Is there a complete gap above band 1 of a centred rectangular lattice with plane group cm?

An atom in the infinite continuum has H = −∇² + V with

V = −2.5 cos x cos y + 0.8 cos 2y − 0.8 sin 2y.

The coordinates are the phases bᵢ·r of the conventional cell's reciprocal basis, so ∇² = ∂x² + 0.75∂y², with energies in units of ħ²b₁²/2m. Reciprocal vectors G = (h, j) have integer entries with h + j even, and |G|² = h² + 0.75j². Bound Δ = min E₂(k) − max E₁(k), over the whole Brillouin zone of the primitive cell.

Bounds are rounded outwards (lower ones down, upper ones up), and squared distances are rounded up. Percentages and bounds on Δ come from the printed numbers, unless marked “before rounding” or “by slope”.

Term by term V ≥ −(2.5×1 + 0.8×1 + 0.8×1) = −4.1, and subdividing the cell proves V ≥ v = −2.58. Treated as separate oscillators (uncertified), the wells give Δ ≈ 0.51.

well at (in units of π) | per primitive cell | V | curvatures κ | quanta √(2κ) | lowest level
(0, 0.24) | 1 | −2.57 | 1.83, 3.60 | 1.91, 2.68 | −0.28
(0, 1.65) | 1 | −0.96 | 0.398, 1.10 | 0.892, 1.48 | 0.23

Symmetry and time reversal leave 1/4 of the zone, a quadrilateral with corners Γ = (0, 0), (0, 1), (7/8, 0) and (1/8, 1), where |k|² ≤ 49/64. Plane waves up to a cutoff give upper bounds. On the rest H(k) ≥ d(G) = (|G| − |k|max)² − 2.58. If every d exceeds 1, subtracting Σ V|G⟩⟨G|V/(d − 1) over them (Schur) gives a lower matrix, whose levels below 1 are lower bounds at every k. Where a coarse search puts the edges, the two matrices give:

G² up to | waves | least d | E₁ at (0, 1) | E₂ at (7/10, 0)
4 | 9 | (√7 − 0.875)² − 2.58 ≈ 0.6 | ≤ −0.419, no lower bound | ≤ 0.365, no lower bound
12 | 23 | (√15.75 − 0.875)² − 2.58 ≈ 7.0 | [−0.5310, −0.5278] | [0.2658, 0.2689]
27 | 47 | (√27.75 − 0.875)² − 2.58 ≈ 16.7 | [−0.529671, −0.529661] | [0.267460, 0.267468]

With 47 waves, the symmetry points and corners show that Δ ≤ 0.268 + 0.53 = 0.798:

k | levels for V = 0 | E₁ | E₂
Γ | 0, 7/4 (×4) | [−0.751, −0.750] | [0.903, 0.904]
(1/2, 1/2) | 7/16 (×2) | [−0.631, −0.630] | [0.267, 0.268]
(0, 1) | 3/4 (×2) | [−0.530, −0.529] | [0.291, 0.292]
(7/8, 0) | 0.77 (×3) | [−0.537, −0.536] | [0.279, 0.280]

In between, use that H(k) − |k|² is affine in k. Cut the domain into six cells and freeze the lowest state of each centre. Its energy is at least E₁ and convex in k, so the corners prove E₁ ≤ −0.396, as the worst cell keeps the better bound that the same test gave on a larger cell, from which it was cut:

corners | top Ritz value there | bound kept from a larger cell
Γ, (0, 1), (1/16, 1/2) | −0.635, −0.302, −0.654 | −0.396 on Γ, (0, 1), (1/8, 1)
Γ, (7/16, 0), (1/2, 1/2) | −0.675, −0.638, −0.491 | –
Γ, (1/2, 1/2), (1/16, 1/2) | −0.675, −0.491, −0.636 | –
(1/16, 1/2), (0, 1), (1/8, 1) | −0.542, −0.486, −0.491 | –
(1/16, 1/2), (1/2, 1/2), (1/8, 1) | −0.588, −0.559, −0.420 | –
(7/16, 0), (7/8, 0), (1/2, 1/2) | −0.594, −0.426, −0.554 | –

For E₂, cut the domain afresh, and in each cell add to the lower matrix a large multiple of the projector on the centre's lowest state. That has rank one, so the least eigenvalue μ is still at most E₂. For any point c, μ − |k − c|² is concave in k, so its least value at the corners bounds the whole cell. With rounded entries this gives E₂ ≥ 0.153:

corners | μ there | c | squared distance to c | least difference
Γ, (0, 1), (1/8, 1) | 0.803, 0.196, 0.184 | (0.11, 0.9) | 0.620, 0.020, 0.008 | 0.176
Γ, (7/16, 0), (1/2, 1/2) | 0.890, 0.376, 0.153 | (1/2, 1/2) | 0.438, 0.192, 0 | 0.153
Γ, (1/2, 1/2), (1/16, 1/2) | 0.879, 0.153, 0.525 | (1/2, 1/2) | 0.438, 0, 0.192 | 0.153
(1/16, 1/2), (5/16, 3/4), (1/8, 1) | 0.467, 0.259, 0.226 | (0.18, 0.93) | 0.153, 0.042, 0.007 | 0.217
(1/16, 1/2), (1/2, 1/2), (5/16, 3/4) | 0.490, 0.248, 0.255 | (0.41, 0.61) | 0.130, 0.018, 0.025 | 0.230
(7/16, 0), (7/8, 0), (1/2, 1/2) | 0.348, 0.237, 0.247 | (0.69, 0.24) | 0.107, 0.078, 0.087 | 0.159

Conversely, E₁ ≥ −0.529671 at (0, 1) and E₂ ≤ 0.26555 at about (0.738, 0), found by the bisection below, so Δ ≤ 0.795221. The slack is the distance to that, as a share of its size. Now bisect the worst cell repeatedly, each half keeping its parent's bound if that is better. Here the corner values and distances aren't rounded. For comparison, the last column uses only that √(E + 2.58) has slope at most 1 in k, with at least as many cells.

cells | max E₁ ≤ | min E₂ ≥ | Δ ≥ | slack | time | Δ ≥, by slope
2 + 2 | −0.228 | −0.195 | 0.033 | 96% | 19 ms | −2.766
6 + 6 | −0.396 | 0.153 | 0.549 | 31% | 68 ms | −1.532
24 + 24 | −0.515 | 0.239 | 0.754 | 5.2% | 0.3 s | −0.145
100 + 100 | −0.52966 | 0.26542 | 0.79508 | 0.018% | 1.3 s | 0.401

So 0.79508 ≤ Δ ≤ 0.795221, and the gap is complete. Before rounding, the cutoff's uncertainty in the two levels behind the upper bound makes up 13% of this interval. Discarding the cells whose bounds rule them out puts the maximum within 0.016 of (0, 1), up to symmetry. The oscillator estimate is about 0.64 times the gap.

The same proof at other depths gives:

V scaled by | max E₁ | min E₂ | Δ
0.25 | [0.524, 0.525] | [0.523, 0.524] | [−0.002, 0.000]
0.5 | [0.205, 0.206] | [0.496, 0.497] | [0.290, 0.292]
0.75 | [−0.151, −0.150] | [0.401, 0.402] | [0.551, 0.553]
1 | [−0.529671, −0.52966] | [0.26542, 0.26555] | [0.79508, 0.795221]